Temple and Schur bounds for V₄ as a butterfly

All 4 sites are V⁴⁺ (s = 1/2). H = Σ J Sᵢ·Sⱼ over 5 bonds (model values, cm⁻¹):
J = 120 on 1–2
J = 44 on 1–4
J = 40 on 2–3, 2–4
J = 35 on 1–3
Bound E(S), the lowest energy of total spin S, and find the ground state's spin.

Bounds are rounded outwards (lower ones down, upper ones up), and the terms of Schur's sum are rounded up. Errors and differences come from the printed numbers.

With S(…) summing spins, H is H₀ = 120 S₁·S₂ + 40 S(1,2)·S(3,4) plus V = −5 S₁·S₃ + 4 S₁·S₄. If S(1,2) and S(3,4) have spins a and b, H₀ has Kambe's levels ε = 40 a(a+1) − 20 b(b+1) + 20 S(S+1) − 90. Piece by piece,
  −5 S₁·S₃ ≥ −5×(1/2)×(1/2) = −1.25
  4 S₁·S₄ ≥ −4×(1/2)×(1/2 + 1) = −3
So V ≥ −1.25 − 3 = −4.25.

By Weyl, a sector's nth level is at least its nth ε − 4.25; ρ is this bound for n = 2. Its first Kambe state has ⟨H⟩ = η ≥ E, where each bond of V adds J × projection factors × the dot product of the groups it joins. V's squared elements w to other states follow from 6j symbols, and only nonzero ones are listed. Temple gives E ≥ η − Σw/(ρ − η) if η < ρ. The Schur complement gives E ≥ L if L < ρ and Σ w/(ε − 4.25 − L) ≤ η − L.

S = 1, 3 multiplets: (a, b) = (0, 1) at ε = −90, (1, 1) at −10, (1, 0) at 30.
  η = −90 + 0 + 0 = −90, and ρ = −14.25.
  To (1, 1) at −10: w = (−5 + 4)²×1/8 = 0.125
  To (1, 0) at 30: w = (−5 − 4)²×1/16 = 5.0625
  Temple: E ≥ −90 − 5.1875/75.75 ≥ −90.0685.
  Schur: L = −90.0454 works, as 0.125/75.7954 + 5.0625/115.7954 ≤ 0.00165 + 0.04372 = 0.04537 ≤ 0.0454.

S = 0, 2 multiplets: (a, b) = (0, 0) at ε = −90, (1, 1) at −50.
  η = −90 + 0 + 0 = −90, and ρ = −54.25.
  To (1, 1) at −50: w = (−5 − 4)²×3/16 = 15.1875
  Temple: E ≥ −90 − 15.1875/35.75 ≥ −90.4249.
  Schur: L = −90.4199 works, as 15.1875/36.1699 ≤ 0.4198934 ≤ 0.4199.

Diagonalization certifies −90.04325 ≤ E(1) ≤ −90.04324. Errors from that upper end, relative to η − E ≈ −90 + 90.04324 = 0.04324, with Schur and Ritz keeping the lowest Kambe states exactly:
  Weyl: ≥ −94.25 (9729%)
  Temple: ≥ −90.0685 (58%)
  1 state: ≥ −90.0454 (5.0%), ≤ −90 (100%)
  2 states: ≥ −90.0448 (3.6%), ≤ −90.0015 (96.5%)
With the true second level, about −10.00, in place of ρ, Temple's formula would give −90 − 5.1875/80 ≈ −90.0648, an error of 50%.

For other spins Weyl gives E(2) ≥ 65.75 from (1, 1). That leaves S = 0 and 1 open. With every sector diagonalized, E(0) ≤ −90.37159 and any other spin has E ≥ −90.04325, so 0 is lowest, by at least 0.32834 cm⁻¹.